Counting the levels of a Navarro–Frenk–White halo

In the continuum in three dimensions, H = −½∇² + V(r) (ħ = 1, unit mass), with V(r) = −2 ln(1 + r)/r. For E = −0.23, −0.3 and −0.43, limit the number N(ℓ) of levels below E with angular momentum ℓ, and the total Σ(2ℓ + 1)N(ℓ).

Limits and their constants are rounded outwards to the digits shown (lower ones down, upper ones up), before being turned into whole counts. The tables' limits and the percentages come from the printed numbers.

In t = ln r, N(ℓ) counts the levels of −d²/dt² − q below −λ², where λ = ℓ + ½ and q = r²(E − V)/0.5. At E = −0.23, q = 4r ln(1 + r) − 0.46r², which peaks at r ≈ 17 and vanishes at 29.8. As q ≤ 63.68 ≤ 8.5², only ℓ ≤ 7 can count (Hardy). Each nodal interval needs its own share of ∫q₊^p dt, where q₊ = max(q, 0) (Bargmann for p = 1, otherwise Glaser–Martin–Grosse–Thirring):
∫q₊ dt ≈ 98.821, times 1/2, gives N ≤ 49.42/λ
∫q₊² dt ≈ 4331.9, times 3/16, gives N ≤ 812.3/λ³
∫q₊⁴ dt ≈ 1.2236×10⁷, times 945/8192, gives N ≤ 1412000/λ⁷
∫√q₊ dt ≈ 18.350, times 2/π, gives N ≤ 11.69, as V is monotonic (Calogero–Cohn)
Solvable wells in t, with y ∝ r^b, give both limits. Morse's c + A(2y − y²) has ⌈(√A − √(λ² − c))/|b| − ½⌉ levels. Pöschl and Teller's c + Ay/(1 + y)² has ⌈(√(A + b²/4) − 2√(λ² − c))/b − ½⌉ levels. A negative count means none. Interval arithmetic proves:
(a) Aimed at ℓ = 0, y = (r/17)^(5/4) allows q ≥ −1.47 + 63(2y − y²), so N ≥ ⌈5.849 − 4√(λ² + 1.47)/5⌉.
(b) Aimed at ℓ = 5, y = (r/15)³ allows q ≤ 19.64 + 192y/(1 + y)², so N ≤ ⌈4.146 − 2√(λ² − 19.64)/3⌉ for λ² > 19.64.
(c) Aimed at ℓ = 0, y = r/17 allows q ≤ 65(2y − y²), so N ≤ ⌈7.563 − λ⌉.
The table has the three integral limits that depend on λ, which are to be rounded down, and the lettered ones, which are to be rounded up. Then come the range that all the limits prove, Calogero and Cohn's included, and the true N from a validated node count.
ℓ | p=1 | p=2 | p=4 | (a) | (b) | (c) | proved | N
0 | 98.9 | 6500 | 181000000 | 4.79 | none | 7.07 | 5–8 | 6
1 | 32.95 | 241 | 82700 | 4.30 | none | 6.07 | 5–7 | 5
2 | 19.8 | 51.99 | 2320 | 3.62 | none | 5.07 | 4–6 | 4
3 | 14.2 | 18.95 | 220 | 2.88 | none | 4.07 | 3–5 | 4
4 | 10.99 | 8.92 | 37.8 | 2.12 | 3.63 | 3.07 | 3–4 | 3
5 | 8.99 | 4.89 | 9.28 | 1.34 | 1.98 | 2.07 | 2 | 2
6 | 7.61 | 2.96 | 2.89 | 0.55 | 0.98 | 1.07 | 1 | 1
7 | 6.59 | 1.93 | 1.06 | −0.23 | 0.12 | 0.07 | 0–1 | 0
The total, 131, is bracketed by 5 + 15 + 20 + 21 + 27 + 22 + 13 = 123 and 8 + 21 + 30 + 35 + 36 + 22 + 13 + 15 = 180. For ℓ ≤ 7, Bargmann alone allows 746, and all the integrals 333. Numerically, as λ rises from ½, N drops at λ ≈ 0.63, 2.17, 3.56, 4.87, 6.14 and 7.37. These have Σλ ≈ 24.74 and Σλ³ ≈ 802.9, which are 50% and 99% of their Lieb–Thirring limits, 49.42 and 812.3.

At E = −0.3, q = 4r ln(1 + r) − 0.6r², which peaks at r ≈ 11 and vanishes at 20.4. As q ≤ 36.84 ≤ 6.5², only ℓ ≤ 5 can count. The integrals are about 55.778, 1415.9, 1339600 and 13.619, so N ≤ 27.89/λ, 265.5/λ³, 154600/λ⁷ and 8.68.
(a) Aimed at ℓ = 0, y = (r/11)^(5/4) allows q ≥ −1.66 + 36(2y − y²), so N ≥ ⌈4.300 − 4√(λ² + 1.66)/5⌉.
(b) Aimed at ℓ = 4, y = (r/10)³ allows q ≤ 9.04 + 128y/(1 + y)², so N ≤ ⌈3.305 − 2√(λ² − 9.04)/3⌉ for λ² > 9.04.
(c) Aimed at ℓ = 0, y = r/12 allows q ≤ 0.02 + 37(2y − y²), so N ≤ ⌈5.583 − √(λ² − 0.02)⌉.
ℓ | p=1 | p=2 | p=4 | (a) | (b) | (c) | proved | N
0 | 55.8 | 2130 | 19800000 | 3.19 | none | 5.11 | 4–6 | 4
1 | 18.6 | 78.7 | 9050 | 2.71 | none | 4.09 | 3–5 | 3
2 | 11.2 | 16.992 | 254 | 2.05 | none | 3.09 | 3–4 | 3
3 | 7.97 | 6.20 | 24.1 | 1.31 | 2.12 | 2.09 | 2–3 | 2
4 | 6.20 | 2.92 | 4.14 | 0.55 | 1.08 | 1.09 | 1–2 | 1
5 | 5.08 | 1.60 | 1.02 | −0.22 | 0.24 | 0.09 | 0–1 | 0
The total, 51, is bracketed by 4 + 9 + 15 + 14 + 9 = 51 and 6 + 15 + 20 + 21 + 18 + 11 = 91.

At E = −0.43, q = 4r ln(1 + r) − 0.86r², which peaks at r ≈ 6.8 and vanishes at 11.9. As q ≤ 16.11 ≤ 4.5², only ℓ ≤ 3 can count. The integrals are about 23.461, 260.52, 47163 and 8.6757, so N ≤ 11.74/λ, 48.85/λ³, 5441/λ⁷ and 5.53.
(a) Aimed at ℓ = 0, y = (r/6.8)^(5/4) allows q ≥ −0.92 + 16(2y − y²), so N ≥ ⌈2.700 − 4√(λ² + 0.92)/5⌉.
(b) Aimed at ℓ = 2, y = (r/6)³ allows q ≤ 3.65 + 56y/(1 + y)², so N ≤ ⌈2.045 − 2√(λ² − 3.65)/3⌉ for λ² > 3.65.
(c) Aimed at ℓ = 0, y = r/6.8 allows q ≤ 0.11 + 16(2y − y²), so N ≤ ⌈3.500 − √(λ² − 0.11)⌉.
ℓ | p=1 | p=2 | p=4 | (a) | (b) | (c) | proved | N
0 | 23.5 | 391 | 697000 | 1.83 | none | 3.13 | 2–4 | 2
1 | 7.83 | 14.5 | 319 | 1.27 | none | 2.04 | 2–3 | 2
2 | 4.70 | 3.13 | 8.92 | 0.55 | 0.98 | 1.03 | 1 | 1
3 | 3.36 | 1.14 | 0.85 | −0.21 | 0.09 | 0.02 | 0 | 0
The total, 13, is bracketed by 2 + 6 + 5 = 13 and 4 + 9 + 5 = 18.